Is there a gap in a dipole-conserving chain of thin-torus type?

Each site of an infinite chain has the states |0⟩, |1⟩, and H = Σhᵢ, where hᵢ acts on 4 consecutive sites as P₁ + P₂, with orthogonal projectors on
P₁: |0110⟩ − 2|1001⟩
P₂: the span of |0101⟩, |1010⟩, |1011⟩, |1101⟩
Bound Δ, the infimum of the positive spectrum over all finite defects and domain walls between zero-energy states.

All bounds are rounded outwards (lower ones down, upper ones up).

The moves conserve the count N(1). Up to period 3, the repeating patterns on which no term acts are 0 and 1.

Upper bounds. H maps a finite defect in such patterns only to other shapes and positions of it, and any positive level among these is at least Δ. A search of thousands of defects for low levels gave these examples:
- …000 11011 000…, …000 100111 000… and …000 111001 000… form a closed class, which stays in place. On it 5H = [[12,−2,−2], [−2,4,0], [−2,0,4]]. Here the lowest level is (8 − 2√6)/5 ≤ 0.6203.
- …000 11000 111…, …000 100100 111… and …000 1000110 111… form a closed class, which stays in place. On it 5H = [[1,−2,0], [−2,8,−2], [0,−2,11]]. Here the lowest level is at most 0.08856, a root of 25x³ − 100x² + 99x − 8.
- …000 100011100011 000…, …000 1000111001001 000…, …000 1000110110001 000…, …000 1001001110001 000… and …000 110001110001 000… form a closed class, which stays in place. On it 5H = [[1,−2,0,0,0], [−2,8,−2,0,0], [0,−2,12,−2,0], [0,0,−2,8,−2], [0,0,0,−2,1]]. Here the lowest level is at most 0.08389, a root of 25x³ − 105x² + 104x − 8.

On 5 sites, h₁+h₂ splits the strings on which it acts into connected classes:
00101 (and 3 more with this spectrum): 1
00110 01001 (and 1 more with this spectrum): [[1,−2], [−2,4]]/5, eigenvalues 0, 1
01010 (and 4 more with this spectrum): 2
01101 10011 (and 1 more with this spectrum): [[6,−2], [−2,4]]/5, characteristic polynomial 5x² − 10x + 4, eigenvalues (5 − √5)/5, (5 + √5)/5

On 7 sites, h₁+h₂+h₃+h₄ has these lowest classes:
0001101 0010011 (and 1 more with this spectrum): [[6,−2], [−2,4]]/5, characteristic polynomial 5x² − 10x + 4, eigenvalues (5 − √5)/5, (5 + √5)/5
0010110 0011001 0100101 (and 1 more with this spectrum): [[11,−2,0], [−2,5,−2], [0,−2,9]]/5, characteristic polynomial 25x³ − 125x² + 191x − 83, eigenvalues 0.740, 1.91, 2.35
0011010 0100110 0101001 (and 1 more with this spectrum): [[11,−2,0], [−2,5,−2], [0,−2,14]]/5, characteristic polynomial 25x³ − 150x² + 271x − 134, eigenvalues 0.805, 2.30, 2.90
0011011 0100111 (and 3 more with this spectrum): [[11,−2], [−2,4]]/5, characteristic polynomial 5x² − 15x + 8, eigenvalues (15 − √65)/10, (15 + √65)/10
0110001 1000110 1001001: [[1,0,−2], [0,1,−2], [−2,−2,8]]/5, eigenvalues 0, 1/5, 9/5
0110110 0111001 1001110: [[12,−2,−2], [−2,4,0], [−2,0,4]]/5, characteristic polynomial (5x − 4)(5x² − 16x + 8), eigenvalues (8 − 2√6)/5, 4/5, (8 + 2√6)/5
1011011 1100111 (and 1 more with this spectrum): [[16,−2], [−2,4]]/5, characteristic polynomial 5x² − 20x + 12, eigenvalues (10 − 2√10)/5, (10 + 2√10)/5

Lower bounds. Let εₘ be the least nonzero level of m consecutive terms with open ends. Terms more than 3 apart commute, so their products are ≥ 0, and ‖h‖ ≤ 1. Squaring the block and adding its translates, as Knabe did, then gives Δ ≥ (mεₘ − 3²)/(m − 3), which no length below makes positive. A semidefinite program also looks for a γ for which H² − γH splits into positive m-term pieces and positive distant products, so Δ ≥ γ.
m | largest matrix | εₘ ≥ | in the class of | unknowns in the program | γ | seconds
4 | 3 | 1/5 | 0110001 | 48 | fails (≈ −0.60) | 0.04
5 | 6 | 0.0834 | 01100011 | 121 | fails (≈ −0.60) | 0.09
6 | 6 | 0.0834 | 001100011 | 296 | fails (≈ −0.60) | 0.2
7 | 10 | 0.0834 | 0001100011 | 705 | fails (≈ −0.043) | 0.5
8 | 10 | 0.0834 | 00001100011 | 1659 | fails (≈ −0.037) | 1
9 | 20 | 0.0834 | 000001100011 | 3882 | fails (≈ −0.037) | 9

So Δ ≤ 0.08389, and none of these lower bounds is positive.